Two-orbital bosons with pair exchange on the honeycomb lattice at filling 1

Each site of the infinite honeycomb lattice holds any number of bosons a and b, with n = n_a + n_b. A site has 3 neighbours.
H = −Σ_⟨ij⟩ K_ij + Σ u_i, with K_ij = a_i†a_j + b_i†b_j + h.c. and u = 4.8n(n − 1) − 0.8(a†² + b†²)(a² + b²).
Bound e, the lowest energy per site at mean density ⟨n⟩ = 1.

Bounds and percentage ranges are rounded outwards (lower ends down, upper ends up), and the tail's coefficients down. Gaps and other percentages come from the printed numbers.

Anderson's bound writes H as a sum of overlapping cluster Hamiltonians h, each at least its lowest level. Single bonds need no chemical potential here. Each h conserves N = Σ n, so small N can be diagonalized (levels at or near the minimum are rounded down, to certified floors). For the tail of large N, h is bounded by a sum of one-site floors, since ±K_ij ≤ n_i + n_j, and (a†² + b†²)(a² + b²) ≤ n² gives u ≥ −4.8n + 4n².
A bond has h = −K₁₂ + (1/3)(u₁ + u₂). On |b, b⟩, |a, b⟩, |a, a⟩, |b², 0⟩, |ab, 0⟩, |a², 0⟩ (symmetrized) it is [0, 0, 0, −2, 0, 0; 0, 0, 0, 0, −2, 0; 0, 0, 0, 0, 0, −2; −2, 0, 0, 8/3, 0, −8/15; 0, −2, 0, 0, 3.2, 0; 0, 0, −2, −8/15, 0, 8/3]. For N = 0…2 the lowest levels are 0, −1, −1.2001. For whole n the floor is (4/3)n² − 2.6n ≥ 1.4n − 8/3 on each end, so h ≥ 1.4N − 16/3, which is at least −1.1334 from N = 3 on. So e ≥ 3/2 × (−1.2001) ≥ −1.801.

For the star of bonds around a site, let h be 0.63u − 1.18n at the centre, plus the mean of 0.37u + 0.07n − 1.5K over its 3 neighbours. For N = 0…7 the lowest levels are 0, −1.633, −2.166, −2.371, −2.3706, −2.005, −1.394, −0.456. For whole n the floor is 2.52n² − 5.704n ≥ 1.4n − 4.584 on the centre and (37/75)n² − 1.0687n ≥ 1.4n − 2.9661 on each of 3 tips, so h ≥ 1.4N − 13.4823, which is at least −2.2823 from N = 8 on. The stars add up to H with u replaced by u − 1.11n, so e ≥ 1.11 − 2.371 ≥ −1.261.

Trial states bound e from above. The best Gutzwiller product of one-site states that was found has probabilities P(0), P(1), … ≈ 0.166, 0.674, 0.154, 0.006, <0.001, … with a condensate amplitude of 0.84. From its unrounded amplitudes, on-site energy 1.2837 and hopping −2.0936 give e ≤ −0.809. Products of clusters of 2 sites, holding 1/3 of the bonds, give −0.853. Those of 3 sites, holding 4/9 of the bonds, give −0.870.

In the table, a cluster's bonds first have equal weights within a class, each with its share of its ends. Then each u, n and bond gets its own weight. The chemical potential is optimized for every entry. Sectors up to the listed N are certified one by one, on symmetric states, which hold the lowest level by Perron–Frobenius. A double star is a bond and every bond that touches it. Gaps from the reweighted bounds to −0.870 are relative to T = 2.10, the size of the hopping energy in the cluster product.
clusters | sites | N ≤ | states in the largest sector | e ≥ (equal) | e ≥ (reweighted) | gap | seconds
bonds | 2 | 18 | 670 | −1.801 | −1.801 | 44% | 0.4
pairs of adjacent bonds | 3 | 6 | 246 | −1.425 | −1.401 | 25% | 0.3
stars | 4 | 8 | 1324 | −1.280 | −1.261 | 19% | 0.6
double stars | 6 | 13 | 361760 | −1.187 | −1.146 | 13% | 250
hexagons | 6 | 11 | 59908 | −1.207 | −1.207 | 16% | 7

Once averaged over the lattice's symmetries, a state has the same ⟨n⟩, ⟨u⟩ and ⟨K⟩ throughout each class, and reweighting exploits that. The optimum of the equally weighted double stars has these uncertified averages:
part | averages | its best share of the class's u or K
α: 2 sites of degree 3 | ⟨n⟩ = 1.00, ⟨u⟩ = 1.12 | 0.76
β: 4 sites of degree 1 | ⟨n⟩ = 1.00, ⟨u⟩ = 0.89 | 0.24
1 bond α–α | ⟨K⟩ = 1.31 | 0.36
4 bonds α–β | ⟨K⟩ = 1.52 | 0.64
After reweighting, ⟨u⟩ = 1.08 on sites and ⟨K⟩ = 1.49 on bonds. Leaving the weights of n, of u or of the bonds unoptimized gives −1.153, −1.175 or −1.175. With all weights free, also making equivalent sites agree on every P(n) up to n = 4 gives −1.145. At the reweighted optimum (−1.146) the 6-site cluster has N = 6, and P(n) ≈ 0.147, 0.709, 0.140, 0.004, <0.001, … on a site of degree 3, against 0.161, 0.683, 0.150, 0.006, <0.001, … in the cluster product. Thus −1.145 ≤ e ≤ −0.870, and the Gutzwiller bound is too high by 2.9% to 16% of T.

With the hopping scaled by s, using reweighted stars:
s | e ≥ | Gutzwiller e ≤
1/4 | −0.066 | 0.000
1/2 | −0.304 | −0.024
3/4 | −0.722 | −0.333
5/4 | −1.867 | −1.364
3/2 | −2.511 | −1.965
2 | −3.865 | −3.248
As e is concave in s, the true hopping energy at s = 1 is at least (−3.865 + 0.87)/1 = −2.995 and at most (−0.87 + 0.304)/0.5 = −1.132.